# Onsager's bound, improved by the squares of the random-phase approximation: one C=O bond of propynal

Propynal (C₃H₂O, SMILES C#CC=O, with its heavy atoms numbered from the left). Bond lengths in Å: C3–O 1.20. We keep 4 electrons in 4 localized RHF/cc-pVDZ orbitals, and freeze the other 24. Filled in the mean field: 1 = σ(C3–O), 2 = π(C3–O). Empty: 3 = π*(C3–O), 4 = σ*(C3–O). The exchange integrals (pq|pq) listed below are rounded up, to keep the repulsion positive.

H = Σ h_pq E_pq + ½ Σ (pq|rs) (E_pq E_rs − δ_qr E_ps), where E_pq = a†_p↑ a_q↑ + a†_p↓ a_q↓. It is defined by these rounded integrals, in units of 5 millihartree, with h_pq = h_qp and (pq|rs) = (qp|rs) = (rs|pq). Any others are zero.
h11 = −677, h22 = −464, h33 = −360, h44 = −329, h14 = 49, h23 = 45
(11|11) = 185, (11|22) = 128, (11|33) = 116, (11|44) = 155, (22|22) = 116, (22|33) = 105, (22|44) = 116, (33|33) = 112, (33|44) = 114, (44|44) = 142
(12|12) = 17, (13|13) = 6, (14|14) = 35, (23|23) = 31, (24|24) = 7, (34|34) = 9
(11|14) = −20, (11|23) = −14, (22|14) = −16, (22|23) = −19, (33|14) = −1, (44|14) = −12, (44|23) = −8
(12|13) = −2, (12|24) = −2, (12|34) = 10, (13|24) = 6, (13|34) = 1, (14|23) = 25, (24|34) = 1

Proved bounds are rounded outwards, the gaps between them come from the printed numbers, and a number after “at most” is rounded up. Means, estimates and other approximate numbers below are rounded one at a time, so a list of them can miss its exact total in the last digit, and one that shows as zero may just be small. The bounds and gains that are used to compare choices come from unrounded coefficients, so a proof with rounded ones can differ from them. Choices that are combined are tuned again together, so their gains do not simply add.

The aim is to bound the lowest energy E of 4 electrons from below, by writing H as nonnegative operators plus a one-electron operator. Write E12 for E_pq with p = 1 and q = 2, n1 = E11, T12 = E12 + E21 and |A|² = A†A.

## The repulsion as a sum of squares

Measure the densities from their mean-field values: δn1 = n1 − 2, δn2 = n2 − 2, δn3 = n3 and δn4 = n4. Let X_pq be δn_p for p = q and T_pq for p < q, and W = ½ Σ (pq|rs) X_pq X_rs, summed over p ≤ q and r ≤ s. Then H − W = Σ h_pq E_pq + J − S. Here J is the mean field's Hartree potential less its Hartree energy, and S = ½ Σ (pr|rq) E_pq is the self-interaction:
J = −1114 + 626 n1 + 488 n2 + 442 n3 + 542 n4 − 72 T14 − 66 T23
S = 121.5 n1 + 85.5 n2 + 79 n3 + 96.5 n4 − 16.5 T14 − 10 T23

Completing the square in each X in turn (a Cholesky factorization) writes W as a sum of squares of Hermitian operators, whose weights are all positive: δn1 93, δn2 14, δn3 8.5, δn4 2.3, T12 8.5, T13 2.9, T14 11, T23 2.5, T24 0.50, T34 1.1. Dropping W, as Onsager did, leaves
H ≥ −1114 − 172.5 n1 − 61.5 n2 + 3 n3 + 116.5 n4 − 6.5 T14 − 11 T23
A one-electron operator is least when the lowest eigenvectors of its matrix are filled with two electrons each. Its eigenvalues, rounded down, are −172.65, −63.33, 4.82 and 116.64, so E ≥ −1114 − 2·172.65 − 2·63.33 = −1585.96. Here and below, weights and slacks are shown rounded, but the weights' signs and the bounds on the eigenvalues were checked in exact arithmetic.

## A trial state

H is small enough to diagonalize numerically, so we use the ground state and its energy to choose a short trial state, allowing up to seven configurations and 26 determinants in all. For an upper bound, mix these configurations, where |2↑↓0⟩ means a†_1↑ a†_1↓ a†_2↑ a†_3↓ acting on the vacuum, and so on:
φ1 = |2200⟩
φ2 = |2020⟩
φ3 = |↑↑↓↓⟩ − 2|↑↓↑↓⟩ + |↑↓↓↑⟩ + |↓↑↑↓⟩ − 2|↓↑↓↑⟩ + |↓↓↑↑⟩
φ4 = |0202⟩
φ5 = |2↑↓0⟩ − |2↓↑0⟩
φ6 = |0022⟩
φ7 = |2002⟩
The determinant |2200⟩ has the energy −2·677 − 2·464 + 185 + 116 + 4·128 − 2·17 = −1503. By the Slater–Condon rules, the lower triangle of ⟨φi|H + 1503|φj⟩ is
φ1: 0
φ2: 31, 178
φ3: 150, 90, 5280
φ4: 35, 0, 90, 625
φ5: 0, 38, 84, 0, 222
φ6: 0, 35, 150, 31, 0, 817
φ7: 7, 9, −60, 17, 2, 6, 368
Take ψ = 200 φ1 − 32 φ2 − 5 φ3 − 10 φ4 + 7 φ5 + 3 φ6 − 3 φ7. Then ⟨ψ|H + 1503|ψ⟩ = −444313 and ⟨ψ|ψ⟩ = 41540, so E ≤ −1503 − 444313/41540 ≤ −1513.69.

## Where the slack is

Dropping W treats every X as if it could stay at zero. But in |2200⟩ a transition density T_ia, from an orbital i to an emptier orbital a, has ⟨T_ia²⟩ = n_i − n_a, so the loss should be near ½ Σ (n_i − n_a)(ia|ia) = 6 + 35 + 31 + 7 = 79. The bounds are in fact about 72.27 apart, of which ⟨W⟩ in ψ is 61.98, and 10.29 is the one-electron operator's mean in ψ above its minimum.

## Squares that nearly vanish on the ground state

The de-excitation E_ia gives zero on the mean-field state, so a square built around it wastes little. With a little T_ia added, w E_ia + c T_ia = (w + c) E_ia + c E_ai has the form of an annihilation operator of the random-phase approximation. For any C = Σ c_pq X_pq and w > 0,
|w E_ia + C|²/w = w E_ai E_ia + ½ (T_ia C + C T_ia) + C²/w + ½ [E_ai − E_ia, C].
The two middle terms come out of W. The commutator is a one-electron operator, by [E_pq, E_rs] = δ_qr E_ps − δ_ps E_rq. The first term has to be paid for by the gap between the two orbitals' levels, which are the coefficients of n_i and n_a in the bound on H above. The operator E_ai E_ia is at most 2, and vanishes if a is empty or i is full, so for any split w = u + v with u, v ≥ 0,
2u (2 − n_i) + 2v n_a − w E_ai E_ia ≥ 0.
Subtracting this from H raises level i by 2u and lowers level a by 2v. For an estimate take C = c T_ia alone. It uses up the term ½ K T_ia² of W, where K = (ia|ia), when c + c²/w = K/2, and its commutator c (n_a − n_i) then gains c for each electron that i has more than a. The levels meet when 2w + 2c reaches their gap Δ, which gives c = KΔ/(2K + 2Δ).

| excitation i → a | K | Δ | c | w | estimated gain |
| --- | --- | --- | --- | --- | --- |
| 1 → 3 | 6 | 175.5 | 2.901 | 84.8 | 5.8 |
| 1 → 4 | 35 | 289 | 15.6 | 128.9 | 31.2 |
| 2 → 3 | 31 | 64.5 | 10.47 | 21.8 | 20.9 |
| 2 → 4 | 7 | 178 | 3.37 | 85.6 | 6.7 |

Excitations that share an orbital have to share its distance from the Fermi level, so begin with the best set that share none, leaving out any that gains under a tenth as much as the largest. That is 1 → 4 and 2 → 3, for an estimated gain of 52.1. Once T_ia² is used up, W can stay positive only if its other terms with T_ia go too. So each further X_pq enters C with about (ia|pq)/(1 + 2c/w), less whatever any other squares already take of that coupling. Since all the levels have to fit around one Fermi level, we take w and its split into u and v from a numerical optimization of every coefficient, and then tune them to suit this rule for C.

For 1 → 4 take u = 57 and v = 55:
228 − 114 n1 + 110 n4 − 112 E41E14 ≥ 0
|112 E14 + C14|²/112 ≥ 0, with C14 = 15.15 T14 − 14.7 δn1 − 10.9 δn2 − 0.8 δn3 − 8.9 δn4 + 16.19 T23
½ [E41 − E14, C14] = −15.15 n1 + 15.15 n4 − 2.9 T14

For 2 → 3 take u = 6.9 and v = 7.2:
27.6 − 13.8 n2 + 14.4 n3 − 14.1 E32E23 ≥ 0
|14.1 E23 + C23|²/14.1 ≥ 0, with C23 = 8.28 T23 − 4.5 δn1 − 7.3 δn2 + 0.1 δn3 − 2.5 δn4 + 2.04 T14
½ [E32 − E23, C23] = −8.28 n2 + 8.28 n3 − 3.7 T23

Subtract all these nonnegative operators from H. An exact Cholesky factorization confirms that what remains of W is still a sum of squares. Its terms in the T_ia² are roughly
3.0 T13² + 0.0055 T14² + 0.017 T23² + 3.5 T24²
Dropping it leaves
H ≥ −1369.6 − 43.35 n1 − 39.42 n2 − 19.68 n3 − 8.65 n4 − 3.6 T14 − 7.3 T23
Its eigenvalues, rounded down, are −43.72, −41.83, −17.28 and −8.29, so E ≥ −1369.6 − 2·43.72 − 2·41.83 = −1540.7.

The lower bound is at most 27.01 below the upper bound. Evaluating each nonnegative part in ψ shows where that slack lies.

| part | slack |
| --- | --- |
| the bound on E41E14 | 1.04 |
| the square for 1 → 4 | 1.48 |
| the bound on E32E23 | 0.76 |
| the square for 2 → 3 | 3.71 |
| what remains of W | 13.62 |
| the one-electron part | 6.39 |
| rounding of the total and of the rows above | 0.01 |

## What to add next

- A square for another excitation takes its exchange integral out of W, but competes for the same gaps.
- The bound on E_ai E_ia is loose when both electrons have moved from i to a. Squares of pair operators can put that slack to use. A plain square leaves a loss of K − 2c = K²/(K + Δ), which is roughly twice the pair's true correlation energy, so they should win back about half of that.
- Any sum q of the δn is an integer, so q(q + 1) ≥ 0 and q(q − 1) ≥ 0. Subtracting a multiple of the first spends some of W to lower those orbitals' levels, and of the second to raise them, which can leave more room for u and v.
- A leftover term in T_ia lets the one-electron part mix i and a without paying any repulsion. Centring the squares on another density adds that density's potential, which can cancel the term.

With every coefficient optimized numerically, the inequalities used so far would give about −1540.21. The table has a selection of candidates. The last column is how much each candidate would add to that, optimized in the same way (computed, not proved).

| candidate | evidence | gain |
| --- | --- | --- |
| a square for 1 → 3 | what remains of W's T13² term is 5.8 in ψ, and level 3 is now 23.7 above level 1 | 5.59 |
| a square for 2 → 4 | what remains of W's T24² term is 6.5 in ψ, and level 4 is now 30.8 above level 2 | 5.54 |
| pair squares for 1 → 4 | ½ K²/(K + Δ) ≈ 1.89 | 1.68 |
| pair squares for 2 → 3 | ½ K²/(K + Δ) ≈ 5.03 | 3.76 |
| a downward shift of levels 2 and 3 | now at −39.4 and −19.7 | 0.00 |
| an upward shift of levels 2 and 3 | now at −39.4 and −19.7 | 0.00 |
| new centres | T23 has the coefficient −7.3, and level 3 is now 19.7 above level 2 | 7.75 |

Go through the best candidates in order of gain, keeping each that still adds enough to those already kept, up to three now and two more in a second and last round. What counts as enough is set afresh in each round, from its best gain and the distance to the upper bound. Take new centres, a square for 1 → 3 and a square for 2 → 4, for a bound of about −1524.10.

After that the others would add: pair squares for 1 → 4, 1.73; pair squares for 2 → 3, 2.46; a downward shift of levels 2 and 3, 0.00; an upward shift of levels 2 and 3, 0.00.

Take pair squares for 2 → 3 and pair squares for 1 → 4 as well, for a bound of about −1519.99.

## The improved proof

Start again from Onsager's form of H, with new weights and with operators D in place of the C. The weights are found as before, and the D follow the same rule as the C. With that rule and the rounding, the proof can fall short of the optimized bound.

With the pair operator P_p = a_p↓ a_p↑, the bound on E_ai E_ia still holds after subtracting 2u |P_i†|² + 2v |P_a|². Put in their place 2u |P_i† + t P_a†|² + 2v |P_a + t P_i|², which nearly vanish if −t is near the amplitude for moving the pair from i to a. Since 2 (P_a†P_i + P_i†P_a) = T_ia² − 2 E_ai E_ia + n_a − n_i, 2|P_i|² ≤ n_i and 2|P_a†|² ≤ 2 − n_a, that gives
2u (2 − n_i) + 2v n_a + ½ s (T_ia² + n_a − n_i) + u t² (2 − n_a) + v t² n_i − w E_ai E_ia ≥ 0,
where s = 2 (u + v) t and w = u + v + s. We round u t² and v t² up.

For 1 → 4 take u = 46.9, v = 41.7 and s = 12, so that t ≈ 0.07:
188.04 − 99.6 n1 + 89.18 n4 + 6 T14² − 100.6 E41E14 ≥ 0
|100.6 E14 + D14|²/100.6 ≥ 0, with D14 = 9.84 T14 − 15.1 δn1 − 10.6 δn2 − 0.9 δn3 − 9.1 δn4 + 15.38 T23
½ [E41 − E14, D14] = −9.84 n1 + 9.84 n4 − 3 T14

For 2 → 3 take u = 10.2, v = 10 and s = 9.2, so that t ≈ 0.23:
41.86 − 24.48 n2 + 24.07 n3 + 4.6 T23² − 29.4 E32E23 ≥ 0
|29.4 E23 + D23|²/29.4 ≥ 0, with D23 = 6.91 T23 − 6.4 δn1 − 10.7 δn2 + 0.2 δn3 − 3.5 δn4 + 4.49 T14
½ [E32 − E23, D23] = −6.91 n2 + 6.91 n3 − 5.45 T23

For 1 → 3 take u = 16.5 and v = 0:
66 − 33 n1 − 16.5 E31E13 ≥ 0
|16.5 E13 + D13|²/16.5 ≥ 0, with D13 = 2.34 T13 − 1.3 T12 + 2.17 T24 + 0.6 T34
½ [E31 − E13, D13] = −2.34 n1 + 2.34 n3 − 0.3 T14 − 0.65 T23

For 2 → 4 take u = 0 and v = 18.8:
37.6 n4 − 18.8 E42E24 ≥ 0
|18.8 E24 + D24|²/18.8 ≥ 0, with D24 = 2.79 T24 − 1.3 T12 + 2.47 T13 + 0.6 T34
½ [E42 − E24, D24] = −2.79 n2 + 2.79 n4 − 0.65 T14 − 0.3 T23

To recentre, replace each X by X − x in the D and in what remains of W, and each E_ia in its square by E_ia − x_ia/2. These squares stay nonnegative, and the commutators don't change. The x are tuned numerically along with the weights, and x_ia tends to have the opposite sign to the leftover coefficient of T_ia:
−0.02 for δn1, −0.08 for δn2, 0.08 for δn3, 0.02 for δn4, 0.08 for T23
The old squares minus the new ones is linear in the X, and joins the one-electron part. It is Σ (pq|rs) x_pq (X_rs − ½ x_rs) + ½ Σ (w − 2s) x_ia (T_ia − ½ x_ia). That comes to
10.315 − 2.68 n1 − 2.64 n2 + 0.52 n3 − 1.06 n4 + 3.36 T14 + 4.56 T23

Subtract all these nonnegative operators from H. An exact Cholesky factorization confirms that what remains of W is still a sum of squares. Its terms in the T_ia² are roughly
0.0036 T13² + 0.012 T14² + 0.015 T23² + 0.011 T24²
Dropping it leaves
H ≥ −1399.585 − 30.4 n1 − 29.96 n2 − 29.8 n3 − 23.97 n4 + 0.81 T14 − 0.04 T23
Its eigenvalues, rounded down, are −30.51, −29.97, −29.8 and −23.87, so E ≥ −1399.585 − 2·30.51 − 2·29.97 = −1520.545.

The lower bound is at most 6.86 below the upper bound. Evaluating each nonnegative part in ψ shows where that slack lies.

| part | slack |
| --- | --- |
| the bound on E41E14 | 0.44 |
| the square for 1 → 4 | 0.75 |
| the bound on E32E23 | 0.28 |
| the square for 2 → 3 | 0.56 |
| the bound on E31E13 | 0.40 |
| the square for 1 → 3 | 1.22 |
| the bound on E42E24 | 0.47 |
| the square for 2 → 4 | 1.30 |
| what remains of W | 1.10 |
| the one-electron part | 0.32 |
| rounding of the total and of the rows above | 0.02 |

## Result

So, rounding outwards, −1520.55 ≤ E ≤ −1513.69 is proved for this Hamiltonian. The window is 6.86 wide (about 34 millihartree), against the 10.69 by which the upper bound lies below the mean-field determinant. Diagonalizing in floating point gives E ≈ −1513.83, which isn't part of the proof.

# The same method for one C=O bond of propynal with its C3–O bond stretched to 1.70 Å

Propynal (C₃H₂O, SMILES C#CC=O, with its heavy atoms numbered from the left), with its C3–O bond stretched from 1.20 to 1.70 Å. We keep 4 electrons in 4 localized RHF/cc-pVDZ orbitals, and freeze the other 24. Filled in the mean field: 1 = σ(C3–O), 2 = π(C3–O). Empty: 3 = π*(C3–O), 4 = σ*(C3–O). The exchange integrals (pq|pq) listed below are rounded up, to keep the repulsion positive.

H = Σ h_pq E_pq + ½ Σ (pq|rs) (E_pq E_rs − δ_qr E_ps), where E_pq = a†_p↑ a_q↑ + a†_p↓ a_q↓. It is defined by these rounded integrals, in units of 5 millihartree, with h_pq = h_qp and (pq|rs) = (qp|rs) = (rs|pq). Any others are zero.
h11 = −445, h22 = −397, h33 = −290, h44 = −361, h14 = 48, h23 = 34
(11|11) = 126, (11|22) = 97, (11|33) = 95, (11|44) = 119, (22|22) = 127, (22|33) = 74, (22|44) = 113, (33|33) = 107, (33|44) = 88, (44|44) = 131
(12|12) = 7, (13|13) = 7, (14|14) = 36, (23|23) = 18, (24|24) = 6, (34|34) = 6
(11|14) = 3, (11|23) = −2, (22|14) = −27, (22|23) = −27, (33|14) = 17, (33|23) = 11, (44|14) = −17, (44|23) = −14
(12|13) = 3, (12|24) = −3, (12|34) = 5, (13|24) = 3, (13|34) = 5, (14|23) = 20, (24|34) = −1

The aim is to bound the lowest energy E of 4 electrons from below, by writing H as nonnegative operators plus a one-electron operator.

## The repulsion as a sum of squares

Measure the densities from their mean-field values: δn1 = n1 − 2, δn2 = n2 − 2, δn3 = n3 and δn4 = n4. Then H − W = Σ h_pq E_pq + J − S.
J = −894 + 446 n1 + 448 n2 + 338 n3 + 464 n4 − 48 T14 − 58 T23
S = 88 n1 + 79 n2 + 69 n3 + 89.5 n4 − 6 T14 − 7 T23

Completing the square in each X in turn (a Cholesky factorization) writes W as a sum of squares of Hermitian operators, whose weights are all positive: δn1 63, δn2 26, δn3 18, δn4 4.9, T12 3.5, T13 2.9, T14 4.0, T23 0.37, T24 0.75, T34 0.17. Dropping W, as Onsager did, leaves
H ≥ −894 − 87 n1 − 28 n2 − 21 n3 + 13.5 n4 + 6 T14 − 17 T23
Its eigenvalues, rounded down, are −87.36, −41.86, −7.15 and 13.85, so E ≥ −894 − 2·87.36 − 2·41.86 = −1152.44.

## A trial state

H is small enough to diagonalize numerically, so we use the ground state and its energy to choose a short trial state, allowing up to seven configurations and 26 determinants in all. For an upper bound, mix these configurations, where |2↑↓0⟩ means a†_1↑ a†_1↓ a†_2↑ a†_3↓ acting on the vacuum, and so on:
φ1 = |2200⟩
φ2 = |↑↑↓↓⟩ − 2|↑↓↑↓⟩ + |↑↓↓↑⟩ + |↓↑↑↓⟩ − 2|↓↑↓↑⟩ + |↓↓↑↑⟩
φ3 = |0202⟩
φ4 = |2↑↓0⟩ − |2↓↑0⟩
φ5 = |2020⟩
φ6 = |↑20↓⟩ − |↓20↑⟩
φ7 = |↑02↓⟩ − |↓02↑⟩
The determinant |2200⟩ has the energy −2·445 − 2·397 + 126 + 127 + 4·97 − 2·7 = −1057. By the Slater–Condon rules, the lower triangle of ⟨φi|H + 1057|φj⟩ is
φ1: 0
φ2: 120, 2046
φ3: 36, 90, 239
φ4: 0, 264, 0, 136
φ5: 18, 90, 0, 76, 186
φ6: 0, −72, −40, 70, 0, 292
φ7: 0, 180, 0, 74, 160, 36, 572
Take ψ = 100 φ1 − 7 φ2 − 13 φ3 + 20 φ4 − 17 φ5 − 8 φ6 + 5 φ7. Then ⟨ψ|H + 1057|ψ⟩ = −195477 and ⟨ψ|ψ⟩ = 12024, so E ≤ −1057 − 195477/12024 ≤ −1073.25.

## Where the slack is

Dropping W treats every X as if it could stay at zero. But in |2200⟩ a transition density T_ia, from an orbital i to an emptier orbital a, has ⟨T_ia²⟩ = n_i − n_a, so the loss should be near ½ Σ (n_i − n_a)(ia|ia) = 7 + 36 + 18 + 6 = 67. The bounds are in fact about 79.19 apart, of which ⟨W⟩ in ψ is 52.45, and 26.73 is the one-electron operator's mean in ψ above its minimum. Rounding accounts for the remaining 0.01.

## Squares that nearly vanish on the ground state

| excitation i → a | K | Δ | c | w | estimated gain |
| --- | --- | --- | --- | --- | --- |
| 1 → 3 | 7 | 66 | 3.16 | 29.8 | 6.3 |
| 1 → 4 | 36 | 100.5 | 13.25 | 37.0 | 26.5 |
| 2 → 3 | 18 | 7 | 2.5 | 1.0 | 5.0 |
| 2 → 4 | 6 | 41.5 | 2.62 | 18.1 | 5.2 |

Excitations that share an orbital have to share its distance from the Fermi level, so begin with the best set that share none, leaving out any that gains under a tenth as much as the largest. That is 1 → 4 and 2 → 3, for an estimated gain of 31.5. Once T_ia² is used up, W can stay positive only if its other terms with T_ia go too. So each further X_pq enters C with about (ia|pq)/(1 + 2c/w), less whatever any other squares already take of that coupling.

For 1 → 4 take u = 23 and v = 13:
92 − 46 n1 + 26 n4 − 36 E41E14 ≥ 0
|36 E14 + C14|²/36 ≥ 0, with C14 = 13.11 T14 + 2 δn1 − 14.2 δn2 + 9.4 δn3 − 9.2 δn4 + 10.6 T23
½ [E41 − E14, C14] = −13.11 n1 + 13.11 n4 + 5.6 T14

For 2 → 3 take u = 0.7 and v = 0.6:
2.8 − 1.4 n2 + 1.2 n3 − 1.3 E32E23 ≥ 0
|1.3 E23 + C23|²/1.3 ≥ 0, with C23 = 2.18 T23 − 0.7 δn1 − 4.3 δn2 + 1.2 δn3 − 2 δn4 + 0.38 T14
½ [E32 − E23, C23] = −2.18 n2 + 2.18 n3 − 2.75 T23

Subtract all these nonnegative operators from H. An exact Cholesky factorization confirms that what remains of W is still a sum of squares. Its terms in the T_ia² are roughly
3.5 T13² + 0.0047 T14² + 0.043 T23² + 3.0 T24²
Dropping it leaves
H ≥ −988.8 − 27.89 n1 − 24.42 n2 − 24.38 n3 − 25.61 n4 + 0.4 T14 − 14.25 T23
Its eigenvalues, rounded down, are −38.66, −27.96, −25.55 and −10.15, so E ≥ −988.8 − 2·38.66 − 2·27.96 = −1122.04.

The lower bound is at most 48.79 below the upper bound.

| part | slack |
| --- | --- |
| the bound on E41E14 | 1.89 |
| the square for 1 → 4 | 3.47 |
| the bound on E32E23 | 0.11 |
| the square for 2 → 3 | 11.27 |
| what remains of W | 11.54 |
| the one-electron part | 20.51 |

## What to add next

With every coefficient optimized numerically, the inequalities used so far would give about −1121.19. The table has a selection of candidates. The last column is how much each candidate would add to that, optimized in the same way (computed, not proved).

| candidate | evidence | gain |
| --- | --- | --- |
| a square for 1 → 3 | what remains of W's T13² term is 6.1 in ψ, and level 3 is now 3.5 above level 1 | 1.78 |
| a square for 2 → 4 | what remains of W's T24² term is 5.2 in ψ, and level 4 is now 1.2 below level 2 | 2.25 |
| pair squares for 1 → 4 | ½ K²/(K + Δ) ≈ 4.75 | 2.75 |
| pair squares for 2 → 3 | ½ K²/(K + Δ) ≈ 6.48 | 3.13 |
| an upward shift of levels 1 and 4 | now at −27.9 and −25.6 | 0.00 |
| a downward shift of levels 2 and 3 | now at −24.4 and −24.4 | 0.00 |
| new centres | T23 has the coefficient −14.3, and level 3 is now 0.0 above level 2 | 27.71 |

Take new centres, for a bound of about −1093.48.

After that the others would add: a square for 1 → 3, 2.34; a square for 2 → 4, 2.32; pair squares for 1 → 4, 2.76; pair squares for 2 → 3, 1.70; an upward shift of levels 1 and 4, 0.00; a downward shift of levels 2 and 3, 0.00.

Take pair squares for 1 → 4 and a square for 1 → 3 as well, for a bound of about −1088.38.

## The improved proof

Start again from Onsager's form of H, with new weights and with operators D in place of the C.

For 1 → 4 take u = 19.1, v = 12.2 and s = 8, so that t ≈ 0.13:
77.04 − 42 n1 + 28.08 n4 + 4 T14² − 39.3 E41E14 ≥ 0
|39.3 E14 + D14|²/39.3 ≥ 0, with D14 = 10.6 T14 + 2.5 δn1 − 14.3 δn2 + 10.1 δn3 − 9.6 δn4 + 10.25 T23
½ [E41 − E14, D14] = −10.6 n1 + 10.6 n4 + 6.05 T14

For 2 → 3 take u = 3.6 and v = 4.3:
14.4 − 7.2 n2 + 8.6 n3 − 7.9 E32E23 ≥ 0
|7.9 E23 + D23|²/7.9 ≥ 0, with D23 = 4.14 T23 − 1.6 δn1 − 9.5 δn2 + 2.8 δn3 − 4.4 δn4 + 2.06 T14
½ [E32 − E23, D23] = −4.14 n2 + 4.14 n3 − 6.15 T23

For 1 → 3 take u = 2.2 and v = 0:
8.8 − 4.4 n1 − 2.2 E31E13 ≥ 0
|2.2 E13 + D13|²/2.2 ≥ 0, with D13 = 1.88 T13 + 1.1 T12 + 1.1 T24 + 1.8 T34
½ [E31 − E13, D13] = −1.88 n1 + 1.88 n3 − 0.9 T14 + 0.55 T23

To recentre, replace each X by X − x in the D and in what remains of W, and each E_ia in its square by E_ia − x_ia/2. The x are tuned numerically along with the weights, and x_ia tends to have the opposite sign to the leftover coefficient of T_ia:
−0.12 for δn1, −0.22 for δn2, 0.22 for δn3, 0.1 for δn4, −0.4 for T14, 0.54 for T23
The old squares minus the new ones is linear in the X, and joins the one-electron part. It is Σ (pq|rs) x_pq (X_rs − ½ x_rs) + ½ Σ (w − 2s) x_ia (T_ia − ½ x_ia). That comes to
38.18949 − 5.94 n1 − 15.78 n2 + 3.8 n3 − 7.44 n4 − 0.64 T14 + 11.053 T23

Subtract all these nonnegative operators from H. An exact Cholesky factorization confirms that what remains of W is still a sum of squares. Its terms in the T_ia² are roughly
0.013 T13² + 0.0038 T14² + 0.017 T23² + 2.5 T24²
Dropping it leaves
H ≥ −956.05051 − 34.06 n1 − 32.44 n2 − 31.82 n3 − 32.62 n4 + 0.21 T14 − 0.347 T23
Its eigenvalues, rounded down, are −34.09, −32.6, −32.59 and −31.67, so E ≥ −956.05051 − 2·34.09 − 2·32.6 = −1089.43051.

The lower bound is at most 16.19 below the upper bound.

| part | slack |
| --- | --- |
| the bound on E41E14 | 0.91 |
| the square for 1 → 4 | 1.68 |
| the bound on E32E23 | 0.64 |
| the square for 2 → 3 | 2.66 |
| the bound on E31E13 | 0.39 |
| the square for 1 → 3 | 3.67 |
| what remains of W | 5.88 |
| the one-electron part | 0.34 |
| rounding of the total and of the rows above | 0.02 |

## Result

So, rounding outwards, −1089.44 ≤ E ≤ −1073.25 is proved for this Hamiltonian. The window is 16.19 wide (about 81 millihartree), against the 16.25 by which the upper bound lies below the mean-field determinant. Diagonalizing in floating point gives E ≈ −1074.22, which isn't part of the proof.

# The same method for 4 electrons in 4 orbitals of propynal with its C3–O bond stretched to 2.05 Å

Propynal (C₃H₂O, SMILES C#CC=O, with its heavy atoms numbered from the left), with its C3–O bond stretched from 1.20 to 2.05 Å. We keep 4 electrons in 4 localized RHF/cc-pVDZ orbitals, and freeze the other 24. Filled in the mean field: 1 = σ(C3–O), 2 = p(O). Empty: 3 = p(C3), 4 = σ*(C3–O). The exchange integrals (pq|pq) listed below are rounded up, to keep the repulsion positive.

H = Σ h_pq E_pq + ½ Σ (pq|rs) (E_pq E_rs − δ_qr E_ps), where E_pq = a†_p↑ a_q↑ + a†_p↓ a_q↓. It is defined by these rounded integrals, in units of 5 millihartree, with h_pq = h_qp and (pq|rs) = (qp|rs) = (rs|pq). Any others are zero.
h11 = −367, h22 = −385, h33 = −260, h44 = −370, h14 = 37, h23 = 10
(11|11) = 118, (11|22) = 72, (11|33) = 98, (11|44) = 87, (22|22) = 153, (22|33) = 50, (22|44) = 131, (33|33) = 115, (33|44) = 62, (44|44) = 141
(12|12) = 2, (13|13) = 12, (14|14) = 22, (23|23) = 3, (24|24) = 7, (34|34) = 3
(11|14) = 16, (11|23) = 3, (22|14) = −28, (22|23) = −14, (33|14) = 21, (33|23) = 6, (44|14) = −24, (44|23) = −10
(12|13) = 2, (12|24) = −3, (12|34) = 1, (13|34) = 5, (14|23) = 6, (24|34) = −1

The aim is to bound the lowest energy E of 4 electrons from below, by writing H as nonnegative operators plus a one-electron operator.

## The repulsion as a sum of squares

Measure the densities from their mean-field values: δn1 = n1 − 2, δn2 = n2 − 2, δn3 = n3 and δn4 = n4. Then H − W = Σ h_pq E_pq + J − S.
J = −830 + 380 n1 + 450 n2 + 296 n3 + 436 n4 − 24 T14 − 22 T23
S = 77 n1 + 82.5 n2 + 66.5 n3 + 86.5 n4 − 3 T14 − 3.5 T23

Completing the square in each X in turn (a Cholesky factorization) writes W as a sum of squares of Hermitian operators, whose weights are all positive: δn1 59, δn2 55, δn3 16, δn4 10, T12 1.0, T13 5.0, T14 1.4, T23 0.20, T24 0.80, T34 0.30. Dropping W, as Onsager did, leaves
H ≥ −830 − 64 n1 − 17.5 n2 − 30.5 n3 − 20.5 n4 + 16 T14 − 8.5 T23
Its eigenvalues, rounded down, are −69.26, −34.71, −15.25 and −13.3, so E ≥ −830 − 2·69.26 − 2·34.71 = −1037.94.

## A trial state

H is small enough to diagonalize numerically, so we use the ground state and its energy to choose a short trial state, allowing up to seven configurations and 26 determinants in all. For an upper bound, mix these configurations, where |2↑↓0⟩ means a†_1↑ a†_1↓ a†_2↑ a†_3↓ acting on the vacuum, and so on:
φ1 = |2200⟩
φ2 = |0202⟩
φ3 = |↑↑↓↓⟩ − 2|↑↓↑↓⟩ + |↑↓↓↑⟩ + |↓↑↑↓⟩ − 2|↓↑↓↑⟩ + |↓↓↑↑⟩
φ4 = |2↑↓0⟩ − |2↓↑0⟩
φ5 = |↑20↓⟩ − |↓20↑⟩
φ6 = |0↑↓2⟩ − |0↓↑2⟩
φ7 = |2002⟩
The determinant |2200⟩ has the energy −2·367 − 2·385 + 118 + 153 + 4·72 − 2·2 = −949. By the Slater–Condon rules, the lower triangle of ⟨φi|H + 949|φj⟩ is
φ1: 0
φ2: 22, 243
φ3: 36, 30, 756
φ4: 0, 0, 294, 134
φ5: 0, −80, −78, 22, 202
φ6: 0, −46, 6, 44, 24, 268
φ7: 7, 2, −6, −2, 6, 4, 38
Take ψ = 100 φ1 − 12 φ2 − 17 φ3 + 36 φ4 − 13 φ5 − 6 φ6 − 13 φ7. Then ⟨ψ|H + 949|ψ⟩ = −161864 and ⟨ψ|ψ⟩ = 16783, so E ≤ −949 − 161864/16783 ≤ −958.64.

## Where the slack is

Dropping W treats every X as if it could stay at zero. But in |2200⟩ a transition density T_ia, from an orbital i to an emptier orbital a, has ⟨T_ia²⟩ = n_i − n_a, so the loss should be near ½ Σ (n_i − n_a)(ia|ia) = 12 + 22 + 3 + 7 = 44. The bounds are in fact about 79.30 apart, of which ⟨W⟩ in ψ is 47.16, and 32.14 is the one-electron operator's mean in ψ above its minimum.

## Squares that nearly vanish on the ground state

| excitation i → a | K | Δ | c | w | estimated gain |
| --- | --- | --- | --- | --- | --- |
| 1 → 3 | 12 | 33.5 | 4.42 | 12.3 | 8.8 |
| 1 → 4 | 22 | 43.5 | 7.31 | 14.4 | 14.6 |
| 2 → 3 | 3 | −13 | none | none | none |
| 2 → 4 | 7 | −3 | none | none | none |

Excitations that share an orbital have to share its distance from the Fermi level, so begin with the best set that share none, leaving out any that gains under a tenth as much as the largest. That is 1 → 4 alone, for an estimated gain of 14.6. Once T_ia² is used up, W can stay positive only if its other terms with T_ia go too. So each further X_pq enters C with about (ia|pq)/(1 + 2c/w), less whatever any other squares already take of that coupling.

For 1 → 4 take u = 8 and v = 1.6:
32 − 16 n1 + 3.2 n4 − 9.6 E41E14 ≥ 0
|9.6 E14 + C14|²/9.6 ≥ 0, with C14 = 6.53 T14 + 6.8 δn1 − 11.8 δn2 + 8.9 δn3 − 10.2 δn4 + 2.5 T23
½ [E41 − E14, C14] = −6.53 n1 + 6.53 n4 + 8.5 T14

Subtract all these nonnegative operators from H. An exact Cholesky factorization confirms that what remains of W is still a sum of squares. Its terms in the T_ia² are roughly
6.0 T13² + 0.028 T14² + 0.85 T23² + 3.5 T24²
Dropping it leaves
H ≥ −862 − 41.47 n1 − 17.5 n2 − 30.5 n3 − 30.23 n4 + 7.5 T14 − 8.5 T23
Its eigenvalues, rounded down, are −45.23, −34.71, −26.48 and −13.3, so E ≥ −862 − 2·45.23 − 2·34.71 = −1021.88.

The lower bound is at most 63.24 below the upper bound.

| part | slack |
| --- | --- |
| the bound on E41E14 | 1.30 |
| the square for 1 → 4 | 6.28 |
| what remains of W | 29.44 |
| the one-electron part | 26.21 |
| rounding of the total and of the rows above | 0.01 |

## What to add next

With every coefficient optimized numerically, the inequalities used so far would give about −1020.33. The table has a selection of candidates. The last column is how much each candidate would add to that, optimized in the same way (computed, not proved).

| candidate | evidence | gain |
| --- | --- | --- |
| a square for 1 → 3 | what remains of W's T13² term is 8.3 in ψ, and level 3 is now 11.0 above level 1 | 0.68 |
| a square for 2 → 3 | what remains of W's T23² term is 2.1 in ψ, and level 3 is now 13.0 below level 2 | 1.26 |
| a square for 2 → 4 | what remains of W's T24² term is 3.8 in ψ, and level 4 is now 12.7 below level 2 | 0.70 |
| pair squares for 1 → 4 | ½ K²/(K + Δ) ≈ 3.69 | 7.29 |
| a downward shift of level 2 | now at −17.5 | 11.30 |
| an upward shift of level 3 | now at −30.5 | 16.44 |
| new centres | T23 has the coefficient −8.5, and level 3 is now 13.0 below level 2 | 29.98 |

Take new centres, for a bound of about −990.35. We also tried an upward shift of level 3, a downward shift of level 2 and pair squares for 1 → 4, each on top of that, but the gains were only 2.40, 1.56 and 2.92.

After that the others would add: a square for 1 → 3, 1.92; a square for 2 → 3, 7.04; a square for 2 → 4, 1.34; pair squares for 1 → 4, 2.92; a downward shift of level 2, 1.56; an upward shift of level 3, 2.40.

Take a square for 2 → 3 as well, for a bound of about −983.31.

## The improved proof

Start again from Onsager's form of H, with new weights and with operators D in place of the C.

For 1 → 4 take u = 15.2 and v = 0:
60.8 − 30.4 n1 − 15.2 E41E14 ≥ 0
|15.2 E14 + D14|²/15.2 ≥ 0, with D14 = 7.35 T14 + 8.1 δn1 − 13.2 δn2 + 10.4 δn3 − 11.5 δn4 + 2.67 T23
½ [E41 − E14, D14] = −7.35 n1 + 7.35 n4 + 9.8 T14

For 2 → 3 take u = 0 and v = 2.6:
5.2 n3 − 2.6 E32E23 ≥ 0
|2.6 E23 + D23|²/2.6 ≥ 0, with D23 = 0.78 T23 + 0.1 δn1 − 5.8 δn2 + 1.5 δn3 − 3.7 δn4 + 0.46 T14
½ [E32 − E23, D23] = −0.78 n2 + 0.78 n3 − 3.65 T23

To recentre, replace each X by X − x in the D and in what remains of W, and each E_ia in its square by E_ia − x_ia/2. The x are tuned numerically along with the weights, and x_ia tends to have the opposite sign to the leftover coefficient of T_ia:
−0.28 for δn1, −0.34 for δn2, 0.32 for δn3, 0.24 for δn4, −0.56 for T14, 0.8 for T23
The old squares minus the new ones is linear in the X, and joins the one-electron part. It is Σ (pq|rs) x_pq (X_rs − ½ x_rs) + ½ Σ w x_ia (T_ia − ½ x_ia). That comes to
57.20172 − 11.84 n1 − 20.26 n2 + 0.28 n3 − 9.78 n4 − 5.776 T14 + 3.52 T23

Subtract all these nonnegative operators from H. An exact Cholesky factorization confirms that what remains of W is still a sum of squares. Its terms in the T_ia² are roughly
6.0 T13² + 0.015 T14² + 0.017 T23² + 3.5 T24²
Dropping it leaves
H ≥ −833.59828 − 38.09 n1 − 36.98 n2 − 36.2 n3 − 37.63 n4 + 0.424 T14 − 1.33 T23
Its eigenvalues, rounded down, are −38.35, −37.98, −37.38 and −35.21, so E ≥ −833.59828 − 2·38.35 − 2·37.98 = −986.25828.

The lower bound is at most 27.62 below the upper bound.

| part | slack |
| --- | --- |
| the bound on E41E14 | 1.96 |
| the square for 1 → 4 | 4.04 |
| the bound on E32E23 | 0.27 |
| the square for 2 → 3 | 2.53 |
| what remains of W | 17.55 |
| the one-electron part | 1.26 |
| rounding of the total and of the rows above | 0.01 |

## Result

So, rounding outwards, −986.26 ≤ E ≤ −958.64 is proved for this Hamiltonian. The window is 27.62 wide (about 138 millihartree), against the 9.64 by which the upper bound lies below the mean-field determinant. Diagonalizing in floating point gives E ≈ −959.99, which isn't part of the proof.